Which types of cubic operator raise the lower bound

Example 1: NiSCl⁻ with its Ni–S bond stretched to 3.25 Å (singlet), in 6-31G

NiSCl⁻, linear at the metal, with its Ni–S bond stretched from 2.00 to 3.25 Å. Its nuclei are fixed at these points, in Å:
Ni 0 0 −0.259
S 0 0 2.991
Cl 0 0 −2.389
We keep 24 electrons in 34 localized RHF/6-31G orbitals, and freeze 38 core electrons. Filled in Hartree–Fock: 1 = dx²−y²(Ni), 2 = dyz(Ni), 3 = dxz(Ni), 4 = dz²(Ni), 5 = σ(Ni–S), 6 = s(S), 7 = px(S), 8 = py(S), 9 = s(Cl), 10 = pz(Cl), 11 = px(Cl), 12 = py(Cl). Empty: 13 = dxy(Ni), 14 = σ*(Ni–S). Outer (empty, and beyond the valence shells): 15–26 = s, px, py, pz, px′, py′, pz′, dxy, dyz, dz², dxz, dx²−y² on Ni; 27–30 = s, px, py, pz on S; 31–34 = s, px, py, pz on Cl.

H is the Hamiltonian in these orbitals, defined by its integrals rounded to doubles, and E₀ is its lowest singlet energy, in this finite basis and not the continuum. Energies are in millihartree, measured from the Hartree–Fock energy, rounded to −2363.48692 hartree. Hartree–Fock means the solution that our iterations reach, which need not be the lowest. Bounds are proved, rounding errors included, and other numbers are only computed. The bounds are rounded outwards, and the windows between them come from the printed numbers, as do percentages. A solve can stop short of its optimum, usually by under 0.1 millihartree, so two solves of the same program can differ slightly.

A lower bound L comes from a semidefinite program that writes H − L as a sum of squares, plus terms that vanish at this electron number and spin. The P, Q and G conditions supply the squares O†O in which O is a sum of terms a_p a_q (P), of terms a†_p a†_q (Q), or of terms a†_p a_q and a constant (G). The T2′ condition supplies (C + u)†(C + u) + (C + v)(C + v)†, whose three-body parts cancel. Here C is a sum of cubic terms a†_p a_q a_r, and u and v are sums of single annihilators. We use the doublet part of T2′, in which C has spin ½ and is a sum of terms E_pq a_r, where E_pq = a†_p↑ a_q↑ + a†_p↓ a_q↓. The dual program minimizes the energy over one- and two-electron density matrices that give the vanishing terms a zero mean and no allowed square a negative one. No real state need have these relaxed density matrices. A square's mean is a quadratic form in its coefficients, so each condition says that this form's matrix has no negative eigenvalue. To write it, we normal-order the terms with respect to Hartree–Fock, and count distinct products of spin-orbital operators as orthonormal.

An upper bound comes from a trial state, for which we try two or more choices of orbitals and starting point, suggested by a rough solve with T2′, and keep the most promising. Apart from the bound, we compute the state's second-order perturbation correction, from a random sample of its terms if there are too many to sum.

A selected-CI trial state of about 1 million determinants in atom-centred orbitals gives E₀ ≤ −409.2, and second-order perturbation theory would lower its energy by 8.4. P, Q and G give E₀ ≥ −534.9, so the window between the bounds is 125.7 wide.

The whole T2′ matrix has rows for 34³ = 39304 index triples pqr. It gives E₀ ≥ −436.4, a window of 27.2. We now build it up by type, with u and v ranging over all orbitals. We sort the orbitals into classes: d = 1–4, 13 (valence d); f = 5–12 (other filled); e = 14–34 (other empty). A pattern such as e†de stands for the terms a†_p a_q a_r with p in e, one of q and r in d and the other in e, and ∗ is any orbital. Each round tries adding each of several patterns, and keeps the one that gains most per new triple. We stop after 11 rounds, or sooner if we have 94% of the whole matrix's gain or fewer than three candidates.

Before trying a change, we find the lowest and the fifth-lowest eigenvalue of the enlarged T2′ matrix at the present relaxed density matrices, in thousandths. A negative eigenvalue is a violation, and any above −0.05 is shown as 0.

We consider the patterns with at most one ∗. A round's candidates are all those that would add something, counting as one any that would add the same triples. If that makes 20 or more, we cut them down to those that would add at least 10% to our triples. If there are more than twelve candidates, we make a quick estimate of the lowest eigenvalue with each, and try the seven with the lowest ratio of that to (new triples)^0.6, and four others at random.

Round 1. We try 11 of the 33 candidates.
pattern | new triples | lowest eigenvalue | fifth
d†ff | 320 | 0 | 0
d†e∗ | 4935 | −9.2 | −0.6
f†d∗ | 2520 | −6.8 | −0.9
f†ff | 512 | −6.9 | −0.8
f†fe | 2688 | −4.3 | −3.1
f†f∗ | 3840 | −8.9 | −5.5
f†ee | 3528 | −6.8 | −0.6
f†e∗ | 7896 | −17.5 | −8.7
∗†dd | 850 | −3.7 | −2.5
∗†ff | 2176 | −8.6 | −4.9
∗†ee | 14994 | −23.3 | −6.4
Gains (here and below, from the unrounded bounds), largest first: ∗†dd 12.0, f†e∗ 9.5, ∗†ee 7.5, ∗†ff 5.3, f†ee 2.7, f†f∗ 1.7, f†fe 0.79, d†e∗ 0.13, f†ff 0.06, f†d∗ 0.01, d†ff 0.00.
We add ∗†dd, which makes 850 triples and gives E₀ ≥ −522.9, a window of 113.7.

Round 2, with ∗†dd. We try 11 of the 29 candidates.
pattern | new triples | lowest eigenvalue | fifth
d†d∗ | 1450 | −9.4 | −4.0
d†ff | 320 | −1.3 | −0.4
d†fe | 1680 | −2.4 | −1.2
f†de | 1680 | −1.2 | −0.3
f†ff | 512 | −5.8 | −0.7
f†f∗ | 3840 | −17.5 | −8.3
f†e∗ | 7896 | −25.6 | −9.1
e†ff | 1344 | −10.7 | −3.4
∗†df | 2720 | −12.4 | −5.5
∗†ff | 2176 | −13.7 | −7.4
∗†ee | 14994 | −25.1 | −8.1
Gains, largest first: f†e∗ 18.1, ∗†ee 14.9, f†f∗ 10.9, ∗†ff 10.5, ∗†df 8.8, e†ff 7.0, d†d∗ 7.0, d†fe 1.3, f†de 0.62, f†ff 0.43, d†ff 0.27.
We add e†ff, which makes 2194 triples and gives E₀ ≥ −515.9, a window of 106.7.

Round 3, with ∗†dd and e†ff. We try 11 of the 28 candidates.
pattern | new triples | lowest eigenvalue | fifth
d†df | 400 | −7.7 | −3.6
d†d∗ | 1450 | −15.0 | −9.9
f†df | 640 | −5.4 | −1.7
f†de | 1680 | −10.2 | −0.4
f†d∗ | 2320 | −20.5 | −4.7
f†ff | 512 | −4.9 | −2.3
f†e∗ | 7896 | −31.6 | −10.1
e†df | 1680 | −13.1 | −3.7
∗†df | 2720 | −22.7 | −8.1
∗†de | 7140 | −34.0 | −12.2
∗†fe | 11424 | −29.1 | −13.6
Gains, largest first: ∗†fe 28.6, f†e∗ 19.2, ∗†df 15.1, ∗†de 11.0, d†d∗ 10.7, e†df 7.2, d†df 5.2, f†ff 3.0, f†d∗ 2.7, f†df 1.6, f†de 1.0.
We add d†df, which makes 2594 triples and gives E₀ ≥ −510.7, a window of 101.5.

Round 4, with ∗†dd, e†ff and d†df. We try 11 of the 26 candidates.
pattern | new triples | lowest eigenvalue | fifth
d†fe | 1680 | −4.6 | −2.0
f†df | 640 | −9.8 | −2.3
f†de | 1680 | −11.5 | −1.4
f†d∗ | 2320 | −22.8 | −5.5
f†ff | 512 | −7.8 | −3.5
f†f∗ | 3840 | −25.8 | −12.6
e†df | 1680 | −16.0 | −4.2
e†fe | 7056 | −17.4 | −8.5
∗†df | 2320 | −19.3 | −8.1
∗†de | 7140 | −38.0 | −13.9
∗†fe | 11424 | −33.2 | −15.8
Gains, largest first: ∗†fe 28.2, e†fe 14.6, f†f∗ 14.1, ∗†de 14.0, ∗†df 9.9, e†df 8.6, f†ff 3.0, f†d∗ 2.5, d†fe 1.6, f†df 1.3, f†de 1.1.
We add f†ff, which makes 3106 triples and gives E₀ ≥ −507.7, a window of 98.5.

Round 5, with ∗†dd, e†ff, d†df and f†ff. We try 11 of the 24 candidates.
pattern | new triples | lowest eigenvalue | fifth
d†fe | 1680 | −4.8 | −1.7
f†df | 640 | −9.2 | −3.4
f†d∗ | 2320 | −19.2 | −5.6
f†f∗ | 3328 | −20.4 | −9.1
f†e∗ | 7896 | −31.0 | −11.2
e†df | 1680 | −16.1 | −4.0
e†d∗ | 6090 | −24.6 | −9.9
e†f∗ | 8736 | −24.3 | −14.1
∗†df | 2320 | −19.3 | −8.0
∗†de | 7140 | −32.0 | −13.5
∗†fe | 11424 | −28.3 | −16.4
Gains, largest first: ∗†fe 29.6, e†f∗ 27.3, e†d∗ 18.8, f†e∗ 18.7, ∗†de 15.3, f†f∗ 11.1, ∗†df 10.8, e†df 9.3, f†d∗ 2.8, d†fe 1.8, f†df 1.5.
We add e†df, which makes 4786 triples and gives E₀ ≥ −498.4, a window of 89.2.

Round 6, with ∗†dd, e†ff, d†df, f†ff and e†df. We try 11 of the 19 candidates.
pattern | new triples | lowest eigenvalue | fifth
d†de | 1050 | −9.5 | −5.6
d†f∗ | 2000 | −9.1 | −3.5
d†ee | 2205 | −3.1 | −0.3
d†e∗ | 4935 | −24.0 | −9.9
f†df | 640 | −9.3 | −4.3
f†d∗ | 2320 | −19.4 | −6.3
f†fe | 2688 | −13.9 | −5.1
f†f∗ | 3328 | −19.4 | −10.5
f†e∗ | 7896 | −32.4 | −11.4
∗†de | 7140 | −32.4 | −15.2
∗†ee | 14994 | −32.6 | −12.3
Gains, largest first: ∗†ee 19.7, ∗†de 19.3, f†e∗ 17.3, d†e∗ 10.8, f†f∗ 9.9, f†fe 8.4, d†de 7.3, f†d∗ 2.8, d†f∗ 2.5, f†df 1.5, d†ee 0.90.
We add d†de, which makes 5836 triples and gives E₀ ≥ −491.1, a window of 81.9.

Round 7, with ∗†dd, e†ff, d†df, f†ff, e†df and d†de. We try 11 of the 19 candidates.
pattern | new triples | lowest eigenvalue | fifth
d†ff | 320 | −3.4 | −1.5
d†fe | 1680 | −12.3 | −2.0
d†f∗ | 2000 | −14.4 | −3.7
f†df | 640 | −8.6 | −3.8
f†de | 1680 | −9.2 | −1.7
f†d∗ | 2320 | −18.9 | −6.6
f†fe | 2688 | −18.8 | −5.6
f†f∗ | 3328 | −27.4 | −9.2
f†ee | 3528 | −16.7 | −6.7
f†e∗ | 7896 | −38.5 | −11.6
e†ee | 9261 | −8.8 | −7.1
Gains, largest first: f†e∗ 17.9, e†ee 10.9, f†f∗ 9.4, f†fe 7.9, f†ee 5.1, d†f∗ 3.2, f†d∗ 3.1, d†fe 2.1, f†df 1.6, f†de 1.4, d†ff 0.84.
We add f†fe, which makes 8524 triples and gives E₀ ≥ −483.1, a window of 73.9.

Round 8, with ∗†dd, e†ff, d†df, f†ff, e†df, d†de and f†fe. We try 11 of the 17 candidates.
pattern | new triples | lowest eigenvalue | fifth
d†fe | 1680 | −14.0 | −2.5
d†f∗ | 2000 | −16.0 | −3.7
d†ee | 2205 | −7.4 | −1.0
d†e∗ | 3885 | −18.9 | −3.3
f†df | 640 | −10.5 | −3.7
f†de | 1680 | −11.2 | −3.9
f†d∗ | 2320 | −22.8 | −6.1
f†e∗ | 5208 | −21.4 | −7.8
e†fe | 7056 | −11.8 | −8.3
e†ee | 9261 | −9.3 | −6.9
∗†fe | 8736 | −22.1 | −9.8
Gains, largest first: ∗†fe 20.8, e†fe 19.1, e†ee 10.0, f†e∗ 9.9, f†d∗ 4.1, d†e∗ 3.2, d†f∗ 2.7, f†de 2.5, d†fe 1.9, f†df 1.5, d†ee 1.3.
We add e†fe, which makes 15580 triples and gives E₀ ≥ −464.1, a window of 54.9.

Round 9, with ∗†dd, e†ff, d†df, f†ff, e†df, d†de, f†fe and e†fe. We try 11 of the 15 candidates.
pattern | new triples | lowest eigenvalue | fifth
d†ff | 320 | −2.0 | −1.2
d†fe | 1680 | −10.4 | −1.8
d†f∗ | 2000 | −12.6 | −2.7
d†ee | 2205 | −3.2 | −0.7
d†e∗ | 3885 | −12.7 | −2.0
f†df | 640 | −11.5 | −2.7
f†de | 1680 | −7.7 | −2.1
f†d∗ | 2320 | −20.4 | −4.1
e†e∗ | 13671 | −12.7 | −9.2
∗†de | 6090 | −16.0 | −9.0
∗†ee | 14994 | −14.1 | −5.0
Gains, largest first: e†e∗ 17.9, ∗†ee 14.8, ∗†de 13.3, f†d∗ 3.8, d†e∗ 3.5, d†f∗ 3.0, f†de 2.0, d†ee 1.8, d†fe 1.7, f†df 1.7, d†ff 0.93.
We add d†ff, which makes 15900 triples and gives E₀ ≥ −463.1, a window of 53.9.

Round 10, with ∗†dd, e†ff, d†df, f†ff, e†df, d†de, f†fe, e†fe and d†ff. We try 11 of the 13 candidates.
pattern | new triples | lowest eigenvalue | fifth
d†fe | 1680 | −5.7 | −2.0
d†ee | 2205 | −2.8 | −0.5
d†e∗ | 3885 | −8.4 | −2.6
f†df | 640 | −7.9 | −1.9
f†de | 1680 | −5.9 | −0.9
f†d∗ | 2320 | −15.3 | −2.4
f†e∗ | 5208 | −8.3 | −2.8
e†de | 4410 | −10.0 | −7.3
e†ee | 9261 | −6.1 | −3.9
∗†de | 6090 | −14.6 | −8.7
∗†ee | 14994 | −13.3 | −4.8
Gains, largest first: ∗†ee 14.6, ∗†de 12.8, e†de 11.2, e†ee 8.3, f†e∗ 6.2, d†e∗ 3.8, f†d∗ 3.4, d†fe 2.1, f†df 1.7, d†ee 1.7, f†de 1.7.
We add f†df, which makes 16540 triples and gives E₀ ≥ −461.4, a window of 52.2.

Round 11, with ∗†dd, e†ff, d†df, f†ff, e†df, d†de, f†fe, e†fe, d†ff and f†df.
pattern | new triples | lowest eigenvalue | fifth
d†fe | 1680 | −2.3 | −1.2
d†ee | 2205 | −2.8 | −0.5
d†e∗ | 3885 | −4.6 | −2.0
f†de | 1680 | −6.9 | −0.8
f†ee | 3528 | −4.7 | −2.1
f†e∗ | 5208 | −9.0 | −2.6
e†de | 4410 | −10.3 | −7.2
e†ee | 9261 | −6.0 | −3.8
e†e∗ | 13671 | −12.6 | −9.6
∗†de | 6090 | −14.9 | −7.9
∗†ee | 14994 | −12.5 | −4.7
Gains, largest first: e†e∗ 17.5, ∗†ee 14.5, ∗†de 12.7, e†de 10.9, e†ee 8.3, f†e∗ 6.2, f†ee 4.7, d†e∗ 3.3, d†fe 1.7, d†ee 1.7, f†de 1.7.
We add e†de, which makes 20950 triples and gives E₀ ≥ −450.6, a window of 41.4.

So 53% of the triples gain 84.3 of the possible 98.5, or 86%.

Example 2: thiozone with its S1–S2–S3 angle at 80°, in 6-31G

The definitions and methods carry over from above, with every symbol now referring to this example.

Thiozone (S₃, SMILES S=S=S, with its heavy atoms numbered from the left), with its S1–S2–S3 angle set to 80°. Its nuclei are fixed at these points, in Å:
S1 0 −1.24 0.493
S2 0 0 −0.985
S3 0 1.24 0.493
We keep 18 electrons in 24 localized RHF/6-31G orbitals, and freeze 30 core electrons. Filled in Hartree–Fock: 1 = s(S1), 2 = p(S1), 3 = σ(S1–S2), 4 = πx(S1–S2), 5 = sp(S2), 6 = σ(S2–S3), 7 = πx(S2–S3), 8 = s(S3), 9 = p(S3). Empty: 10 = σ*(S1–S2), 11 = πx*(S1–S2–S3), 12 = σ*(S2–S3). Outer (empty, and beyond the valence shells): 13–16 = s, px, py, pz on S1; 17–20 = s, px, py, pz on S2; 21–24 = s, px, py, pz on S3.

Energies are in millihartree, measured from the Hartree–Fock energy, rounded to −1192.21239 hartree.

A selected-CI trial state of about 1 million determinants in natural orbitals gives E₀ ≤ −251.5, and second-order perturbation theory would lower its energy by 3.1. P, Q and G give E₀ ≥ −337.0, so the window between the bounds is 85.5 wide.

The whole T2′ matrix has rows for 24³ = 13824 index triples pqr. It gives E₀ ≥ −261.1, a window of 9.6. We now build it up by type, with u and v ranging over all orbitals. We sort the orbitals into classes: π = 4, 7 (filled π); Π = 11 (empty π); f = 1–3, 5, 6, 8, 9 (other filled); e = 10, 12–24 (other empty). A pattern such as e†πe stands for the terms a†_p a_q a_r with p in e, one of q and r in π and the other in e, and ∗ is any orbital.

We consider the patterns with at most one ∗. A round's candidates are those that hold under 45% of all triples and would add something, counting as one any that would add the same triples. If that makes 20 or more, we cut them down to those that would add at least 10% to our triples, or at least 2% of all triples.

Round 1. We try 11 of the 65 candidates.
pattern | new triples | lowest eigenvalue | fifth
π†πe | 112 | 0 | 0
π†e∗ | 952 | −3.9 | −1.3
Π†π∗ | 92 | 0 | 0
Π†f∗ | 287 | −4.8 | 0
f†πΠ | 28 | −1.8 | 0
f†Π∗ | 329 | −6.6 | −0.5
f†f∗ | 2009 | −9.5 | −7.4
f†e∗ | 3332 | −16.6 | −11.4
∗†πΠ | 96 | −2.4 | 0
∗†ff | 1176 | −17.3 | −5.6
∗†fe | 4704 | −11.0 | −8.5
Gains (here and below, from the unrounded bounds), largest first: f†e∗ 13.4, ∗†fe 13.3, f†f∗ 5.9, ∗†ff 4.6, f†Π∗ 0.24, π†e∗ 0.22, ∗†πΠ 0.02, f†πΠ 0.01, π†πe 0.00, Π†π∗ 0.00, Π†f∗ 0.00.
We add f†e∗, which makes 3332 triples and gives E₀ ≥ −323.6, a window of 72.1.

Round 2, with f†e∗. We try 11 of the 24 candidates.
pattern | new triples | lowest eigenvalue | fifth
π†f∗ | 574 | −12.7 | −4.3
π†ee | 392 | −7.1 | −2.2
Π†f∗ | 287 | −2.8 | −1.5
f†ff | 343 | −11.6 | −5.6
f†f∗ | 637 | −17.6 | −9.0
e†πe | 784 | −6.5 | −1.8
∗†πf | 672 | −9.8 | −5.6
∗†πe | 952 | −6.6 | −3.5
∗†Πf | 336 | −14.5 | −5.4
∗†Πe | 476 | −8.4 | −2.4
∗†fe | 3332 | −8.7 | −6.3
Gains, largest first: ∗†fe 13.9, f†f∗ 7.8, f†ff 5.2, ∗†Πe 4.8, π†f∗ 4.6, π†ee 4.5, ∗†πe 4.2, ∗†πf 4.0, ∗†Πf 3.0, e†πe 2.6, Π†f∗ 1.3.
We add f†ff, which makes 3675 triples and gives E₀ ≥ −318.4, a window of 66.9.

Round 3, with f†e∗ and f†ff. We try 11 of the 23 candidates.
pattern | new triples | lowest eigenvalue | fifth
π†f∗ | 574 | −23.9 | −6.0
Π†f∗ | 287 | −11.9 | −2.2
f†f∗ | 294 | −18.6 | −5.7
e†Πe | 392 | −2.7 | −1.2
e†f∗ | 4018 | −13.0 | −7.6
e†ee | 2744 | −8.0 | −3.5
∗†πf | 672 | −16.8 | −7.0
∗†Πf | 336 | −30.9 | −3.9
∗†Πe | 476 | −8.2 | −2.3
∗†ff | 833 | −13.2 | −3.2
∗†ee | 3332 | −10.3 | −6.8
Gains, largest first: e†f∗ 22.4, ∗†ee 15.2, e†ee 7.5, π†f∗ 7.3, ∗†πf 6.2, ∗†Πe 5.3, ∗†ff 4.8, ∗†Πf 4.7, f†f∗ 2.6, Π†f∗ 1.9, e†Πe 1.1.
We add ∗†Πf, which makes 4011 triples and gives E₀ ≥ −313.7, a window of 62.2.

Round 4, with f†e∗, f†ff and ∗†Πf. We try 11 of the 20 candidates.
pattern | new triples | lowest eigenvalue | fifth
π†fe | 392 | −3.1 | −1.3
π†f∗ | 546 | −9.8 | −4.5
π†ee | 392 | −7.2 | −2.2
π†e∗ | 952 | −10.2 | −6.1
e†Πe | 392 | −7.4 | −2.0
e†Π∗ | 462 | −7.4 | −2.4
e†fe | 2744 | −6.8 | −5.1
e†f∗ | 3822 | −11.1 | −6.9
∗†πf | 672 | −12.9 | −6.2
∗†Πe | 476 | −8.8 | −5.9
∗†fe | 3332 | −7.8 | −5.8
Gains, largest first: e†f∗ 22.5, ∗†fe 15.7, e†fe 14.0, π†e∗ 11.9, ∗†Πe 6.4, ∗†πf 6.1, π†ee 5.3, π†f∗ 4.3, e†Π∗ 2.8, e†Πe 1.9, π†fe 1.1.
We add π†ee, which makes 4403 triples and gives E₀ ≥ −308.4, a window of 56.9.

Round 5, with f†e∗, f†ff, ∗†Πf and π†ee. We try 11 of the 19 candidates.
pattern | new triples | lowest eigenvalue | fifth
π†f∗ | 546 | −10.4 | −4.4
π†e∗ | 560 | −8.5 | −3.7
e†πf | 392 | −1.9 | −0.7
e†πe | 784 | −7.3 | −1.3
e†π∗ | 1288 | −7.9 | −3.9
e†Πe | 392 | −8.0 | −1.7
e†Π∗ | 462 | −8.1 | −2.5
∗†πf | 672 | −13.4 | −5.7
∗†πe | 952 | −7.6 | −3.6
∗†Πe | 476 | −9.1 | −5.4
∗†fe | 3332 | −7.1 | −5.3
Gains, largest first: ∗†fe 13.3, ∗†Πe 7.0, π†e∗ 6.7, e†π∗ 6.2, ∗†πf 5.1, ∗†πe 4.4, π†f∗ 3.6, e†Π∗ 2.9, e†πe 2.4, e†Πe 1.6, e†πf 0.78.
We add ∗†Πe, which makes 4879 triples and gives E₀ ≥ −301.5, a window of 50.0.

Round 6, with f†e∗, f†ff, ∗†Πf, π†ee and ∗†Πe. We try 11 of the 16 candidates.
pattern | new triples | lowest eigenvalue | fifth
π†f∗ | 546 | −10.9 | −4.0
π†e∗ | 504 | −4.7 | −2.0
Π†e∗ | 448 | −4.4 | −2.0
e†πe | 784 | −6.5 | −1.3
e†π∗ | 1288 | −7.0 | −3.9
e†ff | 686 | −5.2 | −2.0
e†fe | 2744 | −5.9 | −3.8
e†f∗ | 3822 | −9.6 | −6.2
∗†πf | 672 | −12.7 | −5.3
∗†πe | 952 | −6.7 | −2.4
∗†ee | 2940 | −5.4 | −4.3
Gains, largest first: e†f∗ 17.4, ∗†ee 10.5, e†fe 9.4, e†π∗ 6.9, Π†e∗ 4.6, ∗†πf 4.5, e†ff 4.4, ∗†πe 4.2, π†f∗ 3.0, e†πe 2.7, π†e∗ 2.6.
We add Π†e∗, which makes 5327 triples and gives E₀ ≥ −296.8, a window of 45.3.

Round 7, with f†e∗, f†ff, ∗†Πf, π†ee, ∗†Πe and Π†e∗. We try 11 of the 14 candidates.
pattern | new triples | lowest eigenvalue | fifth
π†f∗ | 546 | −11.2 | −4.0
π†e∗ | 504 | −5.4 | −2.5
e†πe | 784 | −7.1 | −1.3
e†π∗ | 1288 | −7.9 | −3.1
e†ff | 686 | −4.8 | −1.9
e†fe | 2744 | −5.8 | −3.7
e†f∗ | 3822 | −9.0 | −6.1
e†ee | 2744 | −4.9 | −2.9
∗†πf | 672 | −13.1 | −5.2
∗†πe | 896 | −7.2 | −2.5
∗†ff | 833 | −5.9 | −2.9
Gains, largest first: e†f∗ 15.7, e†fe 8.0, e†ee 6.8, e†π∗ 5.3, ∗†ff 4.5, e†ff 4.3, ∗†πf 4.1, ∗†πe 3.4, π†f∗ 3.1, π†e∗ 2.7, e†πe 2.2.
We add e†ff, which makes 6013 triples and gives E₀ ≥ −292.5, a window of 41.0.

Round 8, with f†e∗, f†ff, ∗†Πf, π†ee, ∗†Πe, Π†e∗ and e†ff.
pattern | new triples | lowest eigenvalue | fifth
π†fe | 392 | −2.5 | −0.6
π†f∗ | 546 | −10.4 | −3.7
π†e∗ | 504 | −7.4 | −2.8
e†πf | 392 | −2.0 | −1.2
e†πe | 784 | −7.4 | −1.4
e†π∗ | 1288 | −8.1 | −4.0
e†fe | 2744 | −5.1 | −3.2
e†f∗ | 3136 | −5.4 | −4.2
e†ee | 2744 | −4.7 | −3.1
∗†πf | 672 | −12.1 | −5.6
∗†πe | 896 | −7.7 | −3.3
∗†fe | 3136 | −5.9 | −3.4
Gains, largest first: e†f∗ 11.4, e†π∗ 9.0, ∗†fe 8.8, e†fe 7.9, e†ee 7.8, ∗†πf 7.2, ∗†πe 4.4, π†e∗ 3.7, π†f∗ 3.2, e†πf 2.7, e†πe 2.4, π†fe 1.1.
We add ∗†πf, which makes 6685 triples and gives E₀ ≥ −285.3, a window of 33.8.

Round 9, with f†e∗, f†ff, ∗†Πf, π†ee, ∗†Πe, Π†e∗, e†ff and ∗†πf.
pattern | new triples | lowest eigenvalue | fifth
π†fe | 392 | −3.2 | −0.6
π†f∗ | 490 | −5.9 | −0.6
π†e∗ | 504 | −6.1 | −2.8
e†πe | 784 | −7.5 | −1.7
e†π∗ | 896 | −7.6 | −3.4
e†fe | 2744 | −6.6 | −3.8
e†ee | 2744 | −4.7 | −3.0
∗†πe | 896 | −7.6 | −3.9
∗†fe | 3136 | −7.3 | −4.0
Gains, largest first: ∗†fe 11.5, e†fe 10.4, e†ee 8.9, e†π∗ 7.4, ∗†πe 4.2, π†e∗ 3.4, e†πe 2.7, π†f∗ 1.3, π†fe 1.1.
We add e†π∗, which makes 7581 triples and gives E₀ ≥ −277.9, a window of 26.4.

Round 10, with f†e∗, f†ff, ∗†Πf, π†ee, ∗†Πe, Π†e∗, e†ff, ∗†πf and e†π∗.
pattern | new triples | lowest eigenvalue | fifth
π†fe | 392 | −2.3 | −0.3
π†f∗ | 490 | −3.0 | −0.4
π†e∗ | 504 | −2.6 | −0.8
e†fe | 2744 | −5.8 | −3.0
e†ee | 2744 | −3.7 | −2.3
∗†fe | 3136 | −6.4 | −3.0
Gains, largest first: ∗†fe 10.6, e†fe 9.8, e†ee 6.5, π†e∗ 2.1, π†f∗ 1.1, π†fe 0.86.
We add π†e∗, which makes 8085 triples and gives E₀ ≥ −275.8, a window of 24.3.

So 58% of the triples gain 61.2 of the possible 75.9, or 81%.

Example 3: the molecule FNS (SMILES FN=S) with its N–S bond stretched to 2.75 Å, in 6-31G

The definitions and methods carry over from above, with every symbol now referring to this example.

The molecule FNS (SMILES FN=S), with its N–S bond stretched from 1.50 to 2.75 Å. Its nuclei are fixed at these points, in Å:
F −0.061 −2.058 0
N −0.917 −0.86 0
S 0.436 1.534 0
We keep 18 electrons in 24 localized RHF/6-31G orbitals, and freeze 14 core electrons. Filled in Hartree–Fock: 1 = s(F), 2 = p(F), 3 = pz(F), 4 = σ(F–N), 5 = s(N), 6 = p(N), 7 = s(S), 8 = pz(S), 9 = p(S). Empty: 10 = σ*(F–N), 11 = pz(N), 12 = p′(S). Outer (empty, and beyond the valence shells): 13–16 = s, px, py, pz on F; 17–20 = s, px, py, pz on N; 21–24 = s, px, py, pz on S.

Energies are in millihartree, measured from the Hartree–Fock energy, rounded to −551.02193 hartree.

A selected-CI trial state of about 2 million determinants in localized orbitals gives E₀ ≤ −413.6, and second-order perturbation theory would lower its energy by 1.4. P, Q and G give E₀ ≥ −498.8, so the window between the bounds is 85.2 wide.

The whole T2′ matrix has rows for 24³ = 13824 index triples pqr. It gives E₀ ≥ −422.2, a window of 8.6. We now build it up by type, with u and v ranging over all orbitals. We sort the orbitals into classes: c = 6, 8, 11, 12 (most correlated, with an occupation in the trial state more than 0.3 from Hartree–Fock's); f = 1–5, 7, 9 (other filled); e = 10 (other empty valence); o = 13–24 (outer). A pattern such as o†co stands for the terms a†_p a_q a_r with p in o, one of q and r in c and the other in o, and ∗ is any orbital.

We consider the patterns with at most one ∗. A round's candidates are those that hold under 45% of all triples and would add something, counting as one any that would add the same triples. If that makes 20 or more, we cut them down to those that would add at least 10% to our triples, or at least 2% of all triples.

Round 1. We try 11 of the 66 candidates.
pattern | new triples | lowest eigenvalue | fifth
c†cc | 64 | −26.6 | −4.2
c†c∗ | 704 | −41.5 | −13.9
c†fo | 672 | −1.2 | 0
c†f∗ | 1148 | −18.5 | −5.0
c†e∗ | 188 | −7.9 | 0
f†cc | 112 | −13.3 | 0
f†c∗ | 1232 | −21.8 | −4.9
f†e∗ | 329 | −0.1 | 0
o†e∗ | 564 | −0.4 | 0
o†o∗ | 5184 | −3.2 | −1.8
∗†cc | 384 | −36.3 | −15.4
Gains (here and below, from the unrounded bounds), largest first: o†o∗ 2.9, c†f∗ 0.84, c†c∗ 0.79, f†c∗ 0.69, ∗†cc 0.51, c†cc 0.17, c†e∗ 0.13, f†cc 0.02, c†fo 0.01, o†e∗ 0.01, f†e∗ 0.00.
We add c†cc, which makes 64 triples and gives E₀ ≥ −498.6, a window of 85.0.

Round 2, with c†cc. We try 11 of the 63 candidates.
pattern | new triples | lowest eigenvalue | fifth
c†cf | 224 | −16.6 | −3.6
c†c∗ | 640 | −20.6 | −6.5
c†fo | 672 | −3.3 | −1.2
f†cc | 112 | −10.0 | −3.8
f†cf | 392 | −16.5 | −4.4
f†ee | 7 | −2.5 | 0
e†fe | 14 | −3.3 | 0
e†e∗ | 47 | −4.7 | 0
e†o∗ | 432 | −2.1 | 0
∗†cc | 320 | −11.2 | −5.8
∗†oo | 3456 | −5.1 | −1.5
Gains, largest first: c†c∗ 0.61, f†cf 0.54, ∗†oo 0.43, c†cf 0.42, ∗†cc 0.28, f†cc 0.22, c†fo 0.08, e†e∗ 0.06, e†fe 0.05, e†o∗ 0.04, f†ee 0.03.
We add f†ee, which makes 71 triples and gives E₀ ≥ −498.6, a window of 85.0.

Round 3, with c†cc and f†ee. We try 11 of the 62 candidates.
pattern | new triples | lowest eigenvalue | fifth
c†cf | 224 | −16.0 | −3.4
c†c∗ | 640 | −20.2 | −7.2
c†fe | 56 | −2.6 | −0.3
f†cc | 112 | −9.9 | −3.4
f†cf | 392 | −15.2 | −4.0
f†o∗ | 3024 | −13.5 | −2.0
e†ce | 8 | −1.4 | 0
e†co | 96 | −0.8 | 0
e†fe | 14 | −2.3 | 0
e†e∗ | 47 | −3.8 | 0
e†o∗ | 432 | −3.4 | 0
Gains, largest first: f†o∗ 3.7, c†c∗ 0.65, f†cf 0.58, c†cf 0.40, f†cc 0.24, e†o∗ 0.05, e†e∗ 0.04, e†fe 0.03, c†fe 0.02, e†ce 0.01, e†co 0.01.
We add f†cc, which makes 183 triples and gives E₀ ≥ −498.4, a window of 84.8.

Round 4, with c†cc, f†ee and f†cc. We try 11 of the 56 candidates.
pattern | new triples | lowest eigenvalue | fifth
c†cf | 224 | −10.9 | −5.0
c†ce | 32 | −3.2 | −0.6
f†cf | 392 | −14.6 | −4.6
f†ce | 56 | −4.5 | −0.3
f†co | 672 | −5.3 | −0.9
f†c∗ | 1120 | −18.8 | −7.1
f†o∗ | 3024 | −13.6 | −5.2
e†cf | 56 | −4.8 | −1.6
e†eo | 24 | −2.9 | −0.1
e†e∗ | 47 | −3.4 | −0.7
e†oo | 144 | −2.9 | −0.1
Gains, largest first: f†o∗ 5.2, f†c∗ 2.0, f†cf 0.73, c†cf 0.47, f†co 0.19, f†ce 0.10, e†cf 0.09, e†e∗ 0.08, c†ce 0.05, e†eo 0.02, e†oo 0.02.
We add c†cf, which makes 407 triples and gives E₀ ≥ −497.9, a window of 84.3.

Round 5, with c†cc, f†ee, f†cc and c†cf. We try 11 of the 53 candidates.
pattern | new triples | lowest eigenvalue | fifth
c†eo | 96 | −0.7 | 0
f†ce | 56 | −7.3 | −1.3
f†fe | 98 | −6.8 | −1.7
f†e∗ | 322 | −12.4 | −3.0
e†co | 96 | −1.7 | −0.3
e†c∗ | 176 | −8.5 | −2.8
e†ff | 49 | −4.0 | −0.4
e†e∗ | 47 | −3.9 | −0.6
e†o∗ | 432 | −4.4 | −0.7
∗†ce | 192 | −11.8 | −3.0
∗†co | 2304 | −17.1 | −6.0
Gains, largest first: ∗†co 3.5, f†e∗ 1.3, ∗†ce 0.73, f†fe 0.63, e†ff 0.31, e†c∗ 0.29, e†o∗ 0.26, f†ce 0.20, e†e∗ 0.14, e†co 0.06, c†eo 0.03.
We add f†fe, which makes 505 triples and gives E₀ ≥ −497.2, a window of 83.6.

Round 6, with c†cc, f†ee, f†cc, c†cf and f†fe. We try 11 of the 50 candidates.
pattern | new triples | lowest eigenvalue | fifth
c†fe | 56 | −5.4 | −0.9
c†e∗ | 188 | −9.3 | −2.3
f†ce | 56 | −6.6 | −0.6
f†e∗ | 224 | −10.3 | −1.0
f†o∗ | 3024 | −16.8 | −7.5
e†cf | 56 | −3.9 | −0.8
e†c∗ | 176 | −7.8 | −2.2
o†c∗ | 2112 | −10.3 | −6.5
o†f∗ | 3444 | −10.1 | −6.4
o†o∗ | 5184 | −11.6 | −6.6
∗†ce | 192 | −12.2 | −3.2
Gains, largest first: o†f∗ 14.7, o†o∗ 11.1, f†o∗ 8.7, o†c∗ 6.5, ∗†ce 1.0, c†e∗ 0.81, f†e∗ 0.67, e†c∗ 0.31, f†ce 0.25, c†fe 0.21, e†cf 0.12.
We add ∗†ce, which makes 697 triples and gives E₀ ≥ −496.2, a window of 82.6.

Round 7, with c†cc, f†ee, f†cc, c†cf, f†fe and ∗†ce. We try 11 of the 43 candidates.
pattern | new triples | lowest eigenvalue | fifth
c†e∗ | 156 | −6.4 | −1.6
f†cf | 392 | −14.3 | −6.8
f†c∗ | 1064 | −16.0 | −10.3
f†ff | 343 | −8.0 | −4.1
f†eo | 168 | −5.0 | −0.3
e†oo | 144 | −1.0 | −0.2
e†o∗ | 432 | −4.8 | −1.4
o†ff | 588 | −3.7 | −2.4
o†fo | 2016 | −9.4 | −5.1
∗†cf | 1120 | −17.5 | −10.2
∗†ff | 1176 | −17.4 | −6.8
Gains, largest first: ∗†ff 11.9, o†fo 7.9, ∗†cf 5.8, f†c∗ 3.9, o†ff 2.7, f†ff 2.4, f†cf 2.3, e†o∗ 1.2, f†eo 0.95, c†e∗ 0.65, e†oo 0.08.
We add ∗†ff, which makes 1873 triples and gives E₀ ≥ −484.3, a window of 70.7.

Round 8, with c†cc, f†ee, f†cc, c†cf, f†fe, ∗†ce and ∗†ff. We try 11 of the 31 candidates.
pattern | new triples | lowest eigenvalue | fifth
c†fo | 672 | −3.7 | −1.9
c†f∗ | 728 | −8.2 | −3.3
c†o∗ | 1728 | −15.9 | −4.8
f†cf | 392 | −13.7 | −4.7
f†c∗ | 1064 | −14.9 | −7.3
f†f∗ | 1568 | −14.4 | −6.2
f†oo | 1008 | −4.3 | −2.2
e†f∗ | 238 | −3.6 | −1.9
∗†cf | 1120 | −16.0 | −7.8
∗†co | 2304 | −13.2 | −6.0
∗†fe | 238 | −7.2 | −2.9
Gains, largest first: ∗†cf 16.4, ∗†co 9.2, c†o∗ 9.0, f†f∗ 7.6, f†c∗ 4.8, e†f∗ 3.7, ∗†fe 3.6, f†cf 3.2, c†f∗ 3.1, f†oo 2.4, c†fo 2.1.
We add e†f∗, which makes 2111 triples and gives E₀ ≥ −480.6, a window of 67.0.

Round 9, with c†cc, f†ee, f†cc, c†cf, f†fe, ∗†ce, ∗†ff and e†f∗. We try 11 of the 28 candidates.
pattern | new triples | lowest eigenvalue | fifth
c†co | 384 | −4.8 | −1.2
c†o∗ | 1728 | −14.0 | −4.5
f†cf | 392 | −15.1 | −4.4
f†c∗ | 1064 | −16.2 | −6.5
f†f∗ | 1568 | −15.8 | −5.5
f†o∗ | 3024 | −9.3 | −6.8
o†cf | 672 | −8.3 | −4.1
o†eo | 288 | −4.1 | −1.4
∗†cf | 1064 | −16.3 | −6.7
∗†fe | 224 | −7.3 | −2.3
∗†oo | 3456 | −8.6 | −4.7
Gains, largest first: ∗†cf 15.7, f†o∗ 12.7, ∗†oo 12.3, o†cf 11.4, c†o∗ 9.2, f†f∗ 8.1, f†c∗ 5.7, f†cf 3.6, ∗†fe 3.2, c†co 2.1, o†eo 2.1.
We add o†cf, which makes 2783 triples and gives E₀ ≥ −469.2, a window of 55.6.

Round 10, with c†cc, f†ee, f†cc, c†cf, f†fe, ∗†ce, ∗†ff, e†f∗ and o†cf. We try 11 of the 24 candidates.
pattern | new triples | lowest eigenvalue | fifth
c†f∗ | 728 | −9.7 | −2.9
f†cf | 392 | −16.8 | −5.1
f†co | 672 | −2.2 | −0.7
f†c∗ | 1064 | −17.5 | −5.7
f†f∗ | 1568 | −17.4 | −5.8
f†o∗ | 3024 | −6.5 | −5.0
o†c∗ | 1344 | −8.8 | −5.0
o†eo | 288 | −4.1 | −1.1
o†e∗ | 468 | −4.5 | −2.1
∗†co | 2304 | −9.1 | −4.4
∗†fo | 3864 | −7.8 | −5.3
Gains, largest first: ∗†fo 14.7, o†c∗ 13.8, f†o∗ 11.5, f†f∗ 8.5, ∗†co 8.4, f†c∗ 5.9, o†e∗ 5.7, f†cf 4.3, c†f∗ 3.5, o†eo 2.0, f†co 1.3.
We add o†e∗, which makes 3251 triples and gives E₀ ≥ −463.5, a window of 49.9.

Round 11, with c†cc, f†ee, f†cc, c†cf, f†fe, ∗†ce, ∗†ff, e†f∗, o†cf and o†e∗. We try 11 of the 21 candidates.
pattern | new triples | lowest eigenvalue | fifth
c†co | 384 | −2.1 | −0.7
c†f∗ | 728 | −9.3 | −2.7
c†o∗ | 1728 | −7.7 | −2.7
f†cf | 392 | −15.4 | −4.8
f†c∗ | 1064 | −16.1 | −5.7
f†f∗ | 1568 | −16.0 | −5.6
f†oo | 1008 | −2.7 | −1.4
o†co | 1152 | −5.9 | −2.5
o†c∗ | 1344 | −8.5 | −5.1
o†fo | 2016 | −5.1 | −3.3
∗†co | 2304 | −9.0 | −4.2
Gains, largest first: o†c∗ 14.4, o†fo 8.5, ∗†co 8.4, f†f∗ 8.3, c†o∗ 7.3, f†c∗ 6.0, c†f∗ 4.7, f†cf 4.6, o†co 4.3, f†oo 2.8, c†co 1.9.
We add f†cf, which makes 3643 triples and gives E₀ ≥ −458.9, a window of 45.3.

So 26% of the triples gain 39.9 of the possible 76.6, or 52%.